H₂⁺ in a hard spheroid

Let r₁ and r₂ be the distances from z = −0.5 and z = 0.5 on the axis. An electron is kept to r₁ + r₂ < 1.5, with ψ = 0 on the boundary and H = −½∇² − 1/r₁ − 1/r₂, in atomic units. Enclose E, the lowest level with L_z = 0, in the 3D continuum.

Bounds are rounded outwards (lower ones down, upper ones up), as are the least and greatest ratios before they are added. Gaps come from the printed numbers.

Removing the wall and merging the charges gives E ≥ −2.

With ξ, η = (r₁ ± r₂) and ψ = f(ξ)g(η), 2r₁r₂(H − ε)ψ/ψ = α(ξ) + β(η), where
  αf = (1 − ξ²)f″ − 2ξf′ − (½εξ² + 2ξ)f,
  βg = (η² − 1)g″ + 2ηg′ + ½εη²g.
For positive f and g that vanish at the wall, min α + min β ≥ 0 proves E ≥ ε, and max α + max β ≤ 0 proves E ≤ ε, since (H − ε)ψ/ψ then has one sign (Barta). Put ξ = 1 + ½t in f and η = 1 − 2t in g, with derivatives in t from now on. When a quotient's numerator and denominator are expanded in t^j(1 − t)^(n − j), it is a weighted mean of the ratios of their coefficients.

At ε = 8.8:
  αf = −(4t + t²)f″ − (4 + 2t)f′ − (6.4 + 5.4t + 1.1t²)f, and a finite α needs f″(1) = −(6/5)f′(1),
  f = (1 − t)(79 − 26t − 5t² + 2t³) = 79 − 105t + 21t² + 7t³ − 2t⁴,
  α = (−85.6 + 33.8t + 1.5t² + 2.8t³ − 5.3t⁴ − 2.2t⁵)/(79 − 26t − 5t² + 2t³),
  with ratios −85.6/79 ≈ −1.084, −394.2/369 ≈ −1.068, −719.3/681 ≈ −1.056, −645.9/621 ≈ −1.040, −288/280 ≈ −1.029, −55/50 ≈ −1.100.
  βg = −(t − t²)g″ − (1 − 2t)g′ + (4.4 − 17.6t + 17.6t²)g,
  g = 1 + 3t − 5t³ + 3t⁵ − t⁶,
  β = (1.4 + 1.6t + 9.8t² − 29.2t³ + 13t⁴ + 51.2t⁵ − 99.2t⁶ + 70.4t⁷ − 17.6t⁸)/(1 + 3t − 5t³ + 3t⁵ − t⁶),
  with ratios 1.4/1 ≈ 1.400, 12.8/11 ≈ 1.164, 60.2/49 ≈ 1.229, 141.6/114 ≈ 1.242, 168/150 ≈ 1.120, 141.6/114 ≈ 1.242, 60.2/49 ≈ 1.229, 12.8/11 ≈ 1.164, 1.4/1 ≈ 1.400.
Since −1.10 + 1.12 > 0, E ≥ 8.8.

At ε = 10:
  αf = −(4t + t²)f″ − (4 + 2t)f′ − (7 + 6t + 1.25t²)f,
  f = (1 − t)(8 − 3t) = 8 − 11t + 3t²,
  α = (−12 − 9t + 8t² + 3.75t³)/(8 − 3t),
  with ratios −12/8 ≈ −1.500, −45/21 ≈ −2.143, −46/18 ≈ −2.556, −9.25/5 ≈ −1.850.
  βg = −(t − t²)g″ − (1 − 2t)g′ + (5 − 20t + 20t²)g,
  g = 1 + 4t − 6t³ − 2t⁴ + 6t⁵ − 2t⁶,
  β = (1 + 8t − 6t² + 10t³ − 80t⁴ + 202t⁵ − 254t⁶ + 160t⁷ − 40t⁸)/(1 + 4t − 6t³ − 2t⁴ + 6t⁵ − 2t⁶),
  with ratios 1/1 ≈ 1.000, 16/12 ≈ 1.333, 78/56 ≈ 1.393, 198/134 ≈ 1.478, 230/178 ≈ 1.292, 198/134 ≈ 1.478, 78/56 ≈ 1.393, 16/12 ≈ 1.333, 1/1 ≈ 1.000.
Since −1.50 + 1.48 < 0, E ≤ 10.

Polynomials fitted to flatten α and β do better, and are checked exactly. Numerical solutions guide the fits and each ε. The ranges are taken at ε ≈ E, and gaps are relative to the rise 11.1 above the free level for charge 2.
degree | range of α | range of β | lower | upper | relative gap | seconds
2 | 0.62 | 0.73 | 8.0 | 11.8 | 0.34 | 0.2
3 | 0.49 | 0.73 | 7.9 | 11.2 | 0.30 | 0.2
4 | 0.010 | 0.045 | 9.04 | 9.16 | 0.011 | 0.1
6 | 3.8e-5 | 0.0012 | 9.0995 | 9.1021 | 2.3e-4 | 0.1
8 | 7.3e-8 | 1.9e-5 | 9.100815 | 9.100853 | 3.4e-6 | 0.2
11 | 4.1e-12 | 1.9e-7 | 9.10083375 | 9.10083415 | 3.6e-8 | 0.2
α and β approach the separation constants −1.256 and 1.256 (uncertified).

Varying the wall's ξ:
wall's ξ | lower | upper
1.35 | 15.14281 | 15.14282
1.5 | 9.10083 | 9.10084
1.7 | 5.04873 | 5.04874
1.9 | 2.85795 | 2.85796